A Delsarte–Yudin test of a Reed–Solomon code of length 3 and dimension 2 over GF(7) as a ground state of 1/r³ on S¹⁷

N = 49 classical particles lie on the unit sphere in ℝ¹⁸, and r is the chord between two. The energy E sums 1/r³ over all 1176 pairs, and E₀ is its minimum. The candidate is the values of all polynomials of degree below 2 over GF(7) at 3 fixed points, with each symbol replaced by a vertex of a regular simplex in ℝ⁶ centred at 0 and the whole vector normalized.

Bounds are rounded outwards (lower ones down, upper ones up). Unlike other decimals, differences from a bound (also as percentages) use its printed value.

Words that differ in w places have the inner product 1 − (7/18)w. Any 2 symbols determine a word, so inclusion–exclusion counts its partners as 18 at w = 2, 30 at w = 3.

With t = x·y = 1 − r²/2, a pair has f(t) = 1/(2 − 2t)^(3/2). The zonal polynomials of S¹⁷ are P₁ = t, P₂ = (18t² − 1)/17, P₃ = (20t³ − 3t)/17, P₄ = (440t⁴ − 120t² + 3)/323, … Decimals are calculated from unrounded values, and then rounded.
t | partners n | f | P₂ | P₃ | P₄
−1/6 | 30 | 0.28057 | −1/34 | 11/459 | 1/52326
2/9 | 18 | 0.51543 | −1/153 | −326/12393 | −0.0057366
So E/N = ½ Σ n f = 8.8474. The candidate's structure factors S_k = 1 + Σ n P_k are S₁ = 0, S₂ = 0, S₃ = 1715/1377, S₄ = 211288/235467, so it's a 2-design. Any configuration's S_k are sums of squares, and for h = Σ c_k P_k,
2E/N = 49c₀ − h(1) + Σ n (f − h) + Σ_(k≥1) c_k S_k.
A bound needs h ≤ f and c₁, c₂, … ≥ 0.

Interpolating f at its own −1/6, −1/6, 2/9, 2/9 gives Newton coefficients 0.28057, 0.36073, 0.62541, 0.97128, and h = 0.3928 + 0.66992 P₁ + 0.69259 P₂ + 0.82559 P₃. It proves E₀/N ≥ 8.333, and misses the candidate by (c₃S₃)/2 ≈ 0.514.

In an ideal 3-design, the 48 partners would have Σt = −1, Σt² = 31/18, Σt³ = −1. Gauss quadrature puts them at the roots of 540t² + 306t − 13, that is at −0.6064, 0.0397, with weights 4.5, 43.5. Let h touch f nearby. The divided differences of f at −2/3, −2/3, 0, 0 are
order 0: 0.16432, 0.16432, 0.35355, 0.35355
order 1: 0.14789, 0.28385, 0.53033
order 2: 0.20395, 0.36971
order 3: 0.24864
Newton's products expand as
t + 2/3 = 2/3 + P₁
(t + 2/3)² = 1/2 + (4/3) P₁ + (17/18) P₂
(t + 2/3)²t = 2/27 + (107/180) P₁ + (34/27) P₂ + (17/20) P₃
So h = 0.3833 + 0.56763 P₁ + 0.50572 P₂ + 0.21134 P₃. The slack f − h = (t + 2/3)²t² f⁽⁴⁾(ξ)/24 is nonnegative, like every derivative of f. Hence E₀/N ≥ (49c₀ − h(1))/2 ≈ (49 × 0.3833 − 1.668)/2, and
8.556 ≤ E₀/N ≤ 8.848.

These bounds differ by 0.292, which is 38% of the 0.770 saved over random positions. Of the slack, 8.7% comes from t = −1/6, 46.0% from t = 2/9 and 45.3% from S₃. The candidate is not a ground state: numerical descent reaches a verified E/N ≤ 8.610, which is below the candidate's E/N by 0.237, or 81% of the gap. So 8.556 ≤ E₀/N ≤ 8.610.

Lower degrees give 8.22 (degree 1, contacts at −0.021) and 8.48 (degree 2, contacts at −1, 0.015).